Exactly solvable pieces for the SU(3) Heisenberg model on the ruby lattice, J = (1, 1)

SU(3) spins, each with three colours, sit on the infinite ruby lattice (3.4.6.4). Its 2D cell has six sites (A1 to A6), and A4(0,1) is A4 shifted by (0,1) cells. Each cell's twelve bonds form two symmetry classes:
class 1, J₁ = 1: A1–A3, A1–A6, A2–A4, A2–A5, A3–A6, A4–A5 (making triangles)
class 2, J₂ = 1: A1–A2, A1–A4(0,1), A2–A3(−1,0), A3–A5(0,1), A4–A6(−1,0), A5–A6 (making hexagons)
H = Σ J Pᵢⱼ counts each bond once, and Pᵢⱼ swaps two sites' colours. Bound the ground-state energy per site, e.

Decimal bounds are rounded outwards (lower ones down, upper ones up). Gaps and percentages come from the printed numbers.

Let pₖ be the mean of ⟨P⟩ over class k. The classes have 1 and 1 bonds per site, so e = p₁ + p₂. An operator inequality on a small piece, averaged over its symmetry copies, constrains p₁ and p₂ in any state. Minimizing e under such constraints gives a lower bound. A piece's sites are numbered as listed. The sum C of all swaps within a set equals Σ (column − row) over the boxes of its Young diagram, which has at most three rows, and subsets' diagrams combine by the Littlewood–Richardson rule. Diagrams are given by row lengths, in the order of the C terms.

Single bonds allow −1 ≤ p₁, p₂ ≤ 1, so e ≥ −2, with the optimum p = (−1, −1).

Stars.
(a) On the four-arm star {A1, A2, A3, A6, A4(0,1)}, P₁₂+P₁₃+P₁₄+P₁₅ = C(1…5) − C(2…5) has minimum −2, at [2,2,1] [2,2] (C = −2, 0) and [3,1,1] [3,1] (C = 0, 2), and next −1, at [4,1] [4] (C = 5, 6). Its bonds 1–3, 1–4 (class 1) and 1–2, 1–5 (class 2) give 2p₁ + 2p₂ ≥ −2, which the last optimum's −4 violates.
By (a), e = (1/2)(2p₁ + 2p₂) ≥ −1, now at p = (0, −1).

Simplices gain nothing, as p = (0, −1) still satisfies the one inequality kept for these pieces: 3p₁ ≥ −3, from equal weights on the triangle {A1, A3, A6}.

Complete multipartite pieces.
(b) On the square {A1, A5, A2, A6} (opposite corners first), P₁₃+P₁₄+P₂₃+P₂₄ = C(1…4) − C(3,4) − C(1,2) has minimum −2, at [2,1,1] [2] [1,1] (C = −2, 1, −1) and [2,2] [2] [2] (C = 0, 1, 1), up to swapping like groups of sites, and next 0, for example at [2,1,1] [1,1] [1,1] (C = −2, −1, −1). Its bonds 1–4, 2–3 (class 1) and 1–3, 2–4 (class 2) give 2p₁ + 2p₂ ≥ −2, which the last optimum's −2 just meets.
They gain nothing, as p = (0, −1) still satisfies the one inequality kept for these pieces.

Pieces with weighted inner bonds gain nothing, as p = (0, −1) still satisfies all 4 inequalities kept for these pieces, which aren't listed here.

Trial states give upper bounds.
A group of n sites, antisymmetrized in n colours, has P = −1 inside. Between groups of n and m sites with s colours in common, ⟨P⟩ = s/(nm).
Colour {A1} with 1, {A2, A3(−1,0)} with 2,3, {A4, A6(−1,0)} with 2,3 and {A5} with 1, and repeat in every cell. Then p₁ = (4 × 0 + 2 × 1/2)/6 = 1/6 and p₂ = (2 × (−1) + 4 × 0)/6 = −1/3, so e ≤ −1/6 < −0.1666.
Colour {A1, A3, A6} with 1,2,3 and {A2, A4, A5} with 1,2,3, and repeat in every cell. Then p₁ = −1 and p₂ = 1/3, so e ≤ −2/3 < −0.6666.
Random colours have e = 2/3, and the second state gains 4/3 on that.

Each row keeps the pieces above it, except in the last column. Gaps run from the exact fractions above to the −2/3 of the second state, relative to that gain.
pieces added | inequalities kept for these pieces (the strongest for each left side) | e ≥ | gap | e ≥ from these and single bonds
single bonds | 4 | −2.0000 | 100% | −2.0000
stars | 5 | −1.0000 | 25% | −1.0000
simplices | 1 | −1.0000 | 25% | −2.0000
complete multipartite pieces | 1 | −1.0000 | 25% | −1.0000
pieces with weighted inner bonds | 4 | −1.0000 | 25% | −2.0000
The last column also rests on:
  for complete multipartite pieces, e = (1/2)(2p₁ + 2p₂) ≥ −1
Of the inequalities kept in all rows together, eight aren't printed above, as no bound in the table needs them.

So −1.0000 ≤ e ≤ −0.6666. With e ≤ −2/3, single bonds and the lettered inequalities force p₁ ≤ 0.334; p₂ ≤ 0.334.

With unweighted pieces alone, the bound depends on the number of colours as follows:
colours | inequalities that decide | e ≥
2 | 2p₁ + 2p₂ ≥ −1 (four-arm star) | −1/2
3 | 2p₁ + 2p₂ ≥ −2 (four-arm star) | −1
4 | 2p₁ + 2p₂ ≥ −3 (four-arm star) | −3/2
5, 6 or 8 | p₁ ≥ −1 (bond); p₂ ≥ −1 (bond) | −2